Diamagnetism and the Landau bound combined

(a) A particle in the plane has H = Π² + V, where Π = p − A and ħ = 2m = 1. The field curl A is B = 9r/2, and V = r⁴ + r²/2. Enclose its lowest energy E₀ over all angular momenta.
(b) As in (a), with V = r⁴ + 4r².

Bounds are rounded outwards (lower ones down, upper ones up). Gaps and percentages come from the rounded numbers as printed.

(a) As [Π₁, Π₂] = iB, Π² − B is a square. By the diamagnetic inequality also Π² ≥ div W − W² for any radial field W, with div W = W′ + W/r. Mixing them in shares θ and 1 − θ gives H ≥ U = V + θB + (1 − θ)(div W − W²).

θ = 1 has U = r⁴ + r²/2 + 9r/2, and so E₀ ≥ 0.

θ = 0 with W = r²/4 + 5r/4 has
  U = r⁴ + r²/2 + (−r⁴/16 − 5r³/8 − 25r²/16 + 3r/4 + 5/2) = 15r⁴/16 − 5r³/8 − 17r²/16 + 3r/4 + 5/2
  U − 19/8 = 15r⁴/16 − 5r³/8 − 17r²/16 + 3r/4 + 1/8 = r(r − 1)²(15r/16 + 5/4) + (1/2)(r − 1/2)² ≥ 0
so E₀ ≥ 19/8 > 2.37.

θ = 1/2 with W = 7r/3 + 1/6 has
  U = r⁴ + r²/2 + (1/2)(9r/2) + (1/2)(−49r²/9 − 7r/9 + 167/36 + 1/(6r)) = r⁴ − 20r²/9 + 67r/36 + 167/72 + 1/(12r)
  r(U − 23/8) = r⁵ − 20r³/9 + 67r²/36 − 5r/9 + 1/12 = (r − 3/4)²[(16/27)(r − 1/2)² + r³ + 212r²/243] + 17r⁴/486 + 7r³/1296 ≥ 0
so E₀ ≥ 23/8 > 2.87.

Upper bound. Take A azimuthal, of size 3r²/2. Radial states see the potential 13r⁴/4 + r²/2. The state ψ = e^(−ar²/2) has ⟨rⁿ⁺²⟩/⟨rⁿ⟩ = (n + 2)/(2a), and kinetic energy a. So ⟨H⟩ = a + 13/(2a²) + 1/(2a), which has a minimum near a = 2.42, and a = 5/2 gives E₀ ≤ 5/2 + 26/25 + 1/5 = 187/50 = 3.74.

So 2.87 ≤ E₀ ≤ 3.74, a gap of 28% of ⟨Π²⟩ (3.14). Numerically (uncertified) E₀ ≈ 3.689. On the same scale the lower bounds 0.00, 2.37 and 2.87 miss it by 117%, 42% and 26%, and the upper by 1.6%.

(b) θ = 1 has U = r⁴ + 4r² + 9r/2, and so E₀ ≥ 0.

θ = 0 with W = r²/10 + 11r/5 has
  U = r⁴ + 4r² + (−r⁴/100 − 11r³/25 − 121r²/25 + 3r/10 + 22/5) = 99r⁴/100 − 11r³/25 − 21r²/25 + 3r/10 + 22/5
  U − 106/25 = (r − 4/5)²(99r²/100 + 35r/32 + 1/4) + 201r³/4000 + 33r²/1250 ≥ 0
so E₀ ≥ 106/25 = 4.24.

θ = 1/4 with W = 17r/6 has
  U = r⁴ + 4r² + (1/4)(9r/2) + (3/4)(17/3 − 289r²/36) = r⁴ − 97r²/48 + 9r/8 + 17/4
  U − 17/4 = r⁴ − 97r²/48 + 9r/8 = r²(r − 3/4)² + (3/2)r(r − 31/36)² + 11r/864 ≥ 0
so E₀ ≥ 17/4 = 4.25.

Upper bound. Take A azimuthal, of size 3r²/2. Radial states see the potential 13r⁴/4 + 4r². The state ψ = e^(−ar²/2) has ⟨rⁿ⁺²⟩/⟨rⁿ⟩ = (n + 2)/(2a), and kinetic energy a. So ⟨H⟩ = a + 13/(2a²) + 4/a, which has a minimum near a = 2.91, and a = 3 gives E₀ ≤ 3 + 13/18 + 4/3 = 91/18 < 5.056.

So 4.250 ≤ E₀ ≤ 5.056, a gap of 24% of ⟨Π²⟩ (3.41). Numerically (uncertified) E₀ ≈ 5.0317. On the same scale the lower bounds 0.000, 4.240 and 4.250 miss it by 148%, 23% and 23%, and the upper by 0.71%.